Ground state of a quantum graph with two independent loops and seven Dirichlet ends

The wires are AB, AC, BC, BD, BE, DG, EF, EH, FI, HJ, IJ, AO, CO, DO, FO, HO, IO, JO of length 1. On each, the Hamiltonian is −d²/dx². At an end marked O, ψ = 0. At the vertices A to J, ψ is continuous and its outgoing slopes add up to zero. Bound the lowest level λ₁.

Bounds are rounded outwards (lower ones down, upper ones up), and the tabulated energies are rounded up. Gaps come from the printed bounds.

The total length is 18, and cutting DG would isolate a part from O, so rearrangement onto an interval with one free end gives λ₁ ≥ π²/1296 ≥ 0.00761.

The torsion function w solves −w″ = 1. Its vertex values, named after the vertices, obey Σ(own − neighbour's)/ℓ = Σℓ/2, summed over a vertex's wires, of lengths ℓ:

6A − 2B − 2C = 3
−A + 4B − C − D − E = 2
−2A − 2B + 6C = 3
−2B + 6D − 2G = 3
−2B + 6E − 2F − 2H = 3
−2E + 6F − 2I = 3
−2D + 2G = 1
−2E + 6H − 2J = 3
−2F + 6I − 2J = 3
−2H − 2I + 6J = 3

So (A, B, C, D, E, F, G, H, I, J) = (133, 176, 133, 148, 170, 122, 178, 122, 106, 106)/60.

wire | ℓ | w, with x from the first end | maximum | ∫w | ∫w²
AB | 1 | 133/60 + 73x/60 − x²/2 | 44/15 at B | 2.658 | 7.1109
AC | 1 | 133/60 + x/2 − x²/2 | 2.342 at x = 1/2 | 23/10 | 5.2914
BC | 1 | 44/15 − 13x/60 − x²/2 | 44/15 at B | 2.658 | 7.1109
BD | 1 | 44/15 + x/30 − x²/2 | 2.934 at x = 1/30 | 2.783 | 7.7665
BE | 1 | 44/15 + 2x/5 − x²/2 | 3.013 at x = 2/5 | 89/30 | 8.8033
DG | 1 | 37/15 + x − x²/2 | 89/30 at G | 14/5 | 7.8622
EF | 1 | 17/6 − 3x/10 − x²/2 | 17/6 at E | 2.517 | 6.3883
EH | 1 | 17/6 − 3x/10 − x²/2 | 17/6 at E | 2.517 | 6.3883
FI | 1 | 61/30 + 7x/30 − x²/2 | 2.061 at x = 7/30 | 1.983 | 3.9409
HJ | 1 | 61/30 + 7x/30 − x²/2 | 2.061 at x = 7/30 | 1.983 | 3.9409
IJ | 1 | 53/30 + x/2 − x²/2 | 1.892 at x = 1/2 | 37/20 | 3.4239
AO | 1 | 133/60 − 103x/60 − x²/2 | 2.217 at A | 1.192 | 1.8309
CO | 1 | 133/60 − 103x/60 − x²/2 | 2.217 at C | 1.192 | 1.8309
DO | 1 | 37/15 − 59x/30 − x²/2 | 37/15 at D | 1.317 | 2.2420
FO | 1 | 61/30 − 23x/15 − x²/2 | 61/30 at F | 11/10 | 1.5559
HO | 1 | 61/30 − 23x/15 − x²/2 | 61/30 at H | 11/10 | 1.5559
IO | 1 | 53/30 − 19x/15 − x²/2 | 53/30 at I | 29/30 | 1.1959
JO | 1 | 53/30 − 19x/15 − x²/2 | 53/30 at J | 29/30 | 1.1959

For a positive function, the least value of −w″/w is a lower bound (Barta), so λ₁ ≥ 1/max w ≥ 0.3318. As a trial state, w gives λ₁ ≤ ∫w/∫w² ≈ 34.850/79.435, at most 0.4388.

Grounding one more vertex (ψ = 0 there) gives a lowest level of at most λ₂. The new torsion function peaks at 2.422 for A, 13/8 for B, 2.422 for C, 2.395 for D, 12/5 for E, 2.775 for F, 2.694 for G, 2.775 for H, 2.881 for I and 2.881 for J. With B grounded it has A = 3/4, C = 3/4, D = 1, E = 3/2, F = 3/2, G = 3/2, H = 3/2, I = 3/2, J = 3/2 and peaks on EF, on EH, on FI, on HJ and on IJ, so Barta gives λ₂ ≥ 0.615.

With more digits, the energy of w is 34.8500/79.4353 ≈ 0.438722, and its variance is 18/79.4353 − 0.438722² ≈ 0.034123. Temple's bound is 0.438722 − 0.034123/(0.615 − 0.438722), so λ₁ ≥ 0.2451, no better than Barta's 0.3318. Each further step solves −v″ = w and replaces w by v. The table gives its energy and variance, and Temple's bound both with λ₂ ≥ 0.615 and with λ₂ ≥ 0.763, which an exact count of levels proves.

step | upper | variance | lower, with 0.615 | with 0.763 | smaller gap/upper | time so far
1 | 0.43873 | 0.034123 | 0.2451 | 0.3334 | 24% | <1 ms
2 | 0.42805 | 0.00116 | 0.4218 | 0.4245 | 0.83% | 2 ms
3 | 0.42608 | 0.00029 | 0.42454 | 0.42521 | 0.20% | 4 ms
4 | 0.425503 | 8.7×10⁻⁵ | 0.42504 | 0.42524 | 0.062% | 6 ms